Contact forces on a line: energy bounds for ABC with masses 1 : 1 : 4

Particles on a continuous line, at zero total momentum, have H = Σpᵢ²/2mᵢ − Σgᵢⱼ δ(xᵢ − xⱼ), with ħ = 1, masses m_A = 1, m_B = 1 and m_C = 4, and couplings g_AC = 2, g_BC = 2 and g_AB = 1, 2 or 5. Bound the bottom E of the spectrum of ABC, and test its stability.

Bounds given as decimals are rounded outwards (lower ones down, upper ones up), and decimal values of ε down. Percentages come from the printed numbers.

Pairs. If the kinetic energy is shared out as Σaᵢⱼpᵢⱼ², with pᵢⱼ conjugate to xᵢ − xⱼ, each attractive pair contributes at least −g²/4a. With μ the reduced mass, the naive a = 1/(4μ) drops the pairs' overall motion, and Hall and Post's a = (mᵢ + mⱼ)/(2μΣm) does not. Their optimized version also mixes spectators' momenta into each pᵢⱼ (particles are numbered alphabetically). Percentages are gaps to the best upper bound, relative to its size.
For g_AB = 1, the attractive pairs AB, AC and BC get a = (1/2, 5/16, 5/16) and E ≥ −1/2 − 16/5 − 16/5 = −69/10 (63%), or a = (1/3, 25/48, 25/48) and E ≥ −3/4 − 48/25 − 48/25 ≥ −4.590 (8.5%). Optimizing gained nothing, once the mixing was rounded to simple fractions.
For g_AB = 2, the attractive pairs AB, AC and BC get a = (1/2, 5/16, 5/16) and E ≥ −2 − 16/5 − 16/5 = −42/5 (50%), or a = (1/3, 25/48, 25/48) and E ≥ −3 − 48/25 − 48/25 = −171/25 (22%). With p₁₂ = (p₁ − p₂)/2, p₁₃ = (p₁ − p₃)/2 − (3/14)p₂ and p₂₃ = (p₂ − p₃)/2 − (3/14)p₁, the shares can be a = (0.5370, 0.4537, 0.4537), rounded down, and E ≥ −6.271 (12%).
For g_AB = 5, the attractive pairs AB, AC and BC get a = (1/2, 5/16, 5/16) and E ≥ −25/2 − 16/5 − 16/5 = −189/10 (55%), or a = (1/3, 25/48, 25/48) and E ≥ −75/4 − 48/25 − 48/25 ≥ −22.59 (86%). With p₁₂ = (p₁ − p₂)/2, p₁₃ = (p₁ − p₃)/2 and p₂₃ = (p₂ − p₃)/2, the shares can be a = (0.8333, 0.3333, 0.3333), rounded down, and E ≥ −13.51 (11%).

Orderings. Cut space into the orderings of the particles, and split each contact's g into shares y and y′ for the two orderings that meet there. In one ordering, give the particles numbers u that step up by y from left to right. Completing the squares |∂ᵢΨ + 2mᵢuᵢΨ|², with Σmu shifted to 0, absorbs those shares and leaves the energy ε = −2[Σmu² − (Σmu)²/Σm], so E ≥ min ε. One choice is y = g/2. Another is Barta's, 2mᵢuᵢ = −∂ᵢ ln ψ for ψ = exp(−Σκᵢⱼ|xᵢ − xⱼ|) with κ = μg, and then ε is ψ's local energy. Mirror images are counted together.
For g_AB = 1, κ = 1/2 (AB), 8/5 (AC) and 8/5 (BC).
ordering | ε for y = g/2 | 2mu from ψ | its ε
ABC | −53/12 | −21/10, −11/10, 16/5 | −4.090
ACB | −4 | −21/10, 0, 21/10 | −4.410
BAC | −53/12 | −21/10, −11/10, 16/5 | −4.090
Halving is limited by ABC, where u = (0, 1/2, 3/2) and E ≥ −2[37/4 − (13/2)²/6] = −53/12 (4.4%). Barta's choice is limited by ACB, and gives E ≥ −4.410 (4.3%).
For g_AB = 2, κ = 1 (AB), 8/5 (AC) and 8/5 (BC).
ordering | ε for y = g/2 | 2mu from ψ | its ε
ABC | −7 | −13/5, −3/5, 16/5 | −121/25
ACB | −4 | −13/5, 0, 13/5 | −169/25
BAC | −7 | −13/5, −3/5, 16/5 | −121/25
Halving is limited by ABC, where u = (0, 1, 2) and E ≥ −2[17 − 9²/6] = −7 (25%). Barta's choice is limited by ACB, and gives E ≥ −169/25 (21%).
For g_AB = 5, κ = 5/2 (AB), 8/5 (AC) and 8/5 (BC).
ordering | ε for y = g/2 | 2mu from ψ | its ε
ABC | −79/4 | −41/10, 9/10, 16/5 | −10.09
ACB | −4 | −41/10, 0, 41/10 | −16.81
BAC | −79/4 | −41/10, 9/10, 16/5 | −10.09
Halving is limited by ABC, where u = (0, 5/2, 7/2) and E ≥ −2[221/4 − (33/2)²/6] = −79/4 (62%). Barta's choice is limited by ACB, and gives E ≥ −16.81 (38%).

Best shares. Maximizing min ε, with y + y′ ≥ g at each contact, is a convex problem, whose solution is rounded here. The last column compares its multipliers with the orderings' probabilities in the best one-term trial state shown below, each rounded so that they add up to 1. For g_AB = 1:
ordering | y | ε | probability
ABC | 0.5, 0.972 | −4.233 | 0.279 / 0.284
ACB | 1.028, 1.028 | −4.228 | 0.442 / 0.432
BAC | 0.5, 0.972 | −4.233 | 0.279 / 0.284
So E ≥ −4.233, and with six decimals in y, E ≥ −4.22991 (0.015%, 0.05 s).
For g_AB = 2:
ordering | y | ε | probability
ABC | 1, 0.815 | −5.612 | 0.287 / 0.306
ACB | 1.185, 1.185 | −5.617 | 0.426 / 0.388
BAC | 1, 0.815 | −5.612 | 0.287 / 0.306
So E ≥ −5.617, and with six decimals in y, E ≥ −5.614 (0.30%, <0.01 s).
For g_AB = 5:
ordering | y | ε | probability
ABC | 2.5, 0.25 | −12.250 | 0.318 / 0.348
ACB | 1.75, 1.75 | −12.250 | 0.364 / 0.305
BAC | 2.5, 0.25 | −12.250 | 0.318 / 0.347
So E ≥ −12.250 (0.78%, 0.02 s).

Upper bounds. The state exp(−Σ c × gap between neighbours) is continuous if each rate c depends only on the two groups that the gap separates, and an ordering then has weight Π1/c, as does its mirror image.
For g_AB = 1, ψ has c = 21/10 (A|BC), 21/10 (B|AC) and 16/5 (C|AB), and the weighted mean of its unrounded ε gives E ≤ −4.228. A sum of six such terms gives −4.22926 (0.1 s).
For g_AB = 2, ψ has c = 13/5 (A|BC), 13/5 (B|AC) and 16/5 (C|AB), and the weighted mean of its ε gives E ≤ −39/7. Rates (2.6, 2.6, 3.3) give −5.581, and a sum of six such terms gives −5.597 (1.1 s).
For g_AB = 5, ψ has c = 41/10 (A|BC), 41/10 (B|AC) and 16/5 (C|AB), and the weighted mean of its unrounded ε gives E ≤ −11.97. Rates (4.1, 4.1, 3.6) give −12.070, and a sum of six such terms gives −12.155 (1.4 s).

Result. The same method bounds the fragments, whose energies are the break-up thresholds. For g_AB = 1, −4.22991 ≤ E ≤ −4.22926. The thresholds obey E(AC) ≥ −8/5, E(BC) ≥ −8/5 and E(AB) ≥ −1/4, so ABC is stable by at least 2.6. For g_AB = 2, −5.614 ≤ E ≤ −5.597. The thresholds obey E(AC) ≥ −8/5, E(BC) ≥ −8/5 and E(AB) ≥ −1, so ABC is stable by at least 3.9. For g_AB = 5, −12.250 ≤ E ≤ −12.155. The thresholds obey E(AB) ≥ −25/4, E(AC) ≥ −8/5 and E(BC) ≥ −8/5, so ABC is stable by at least 5.9.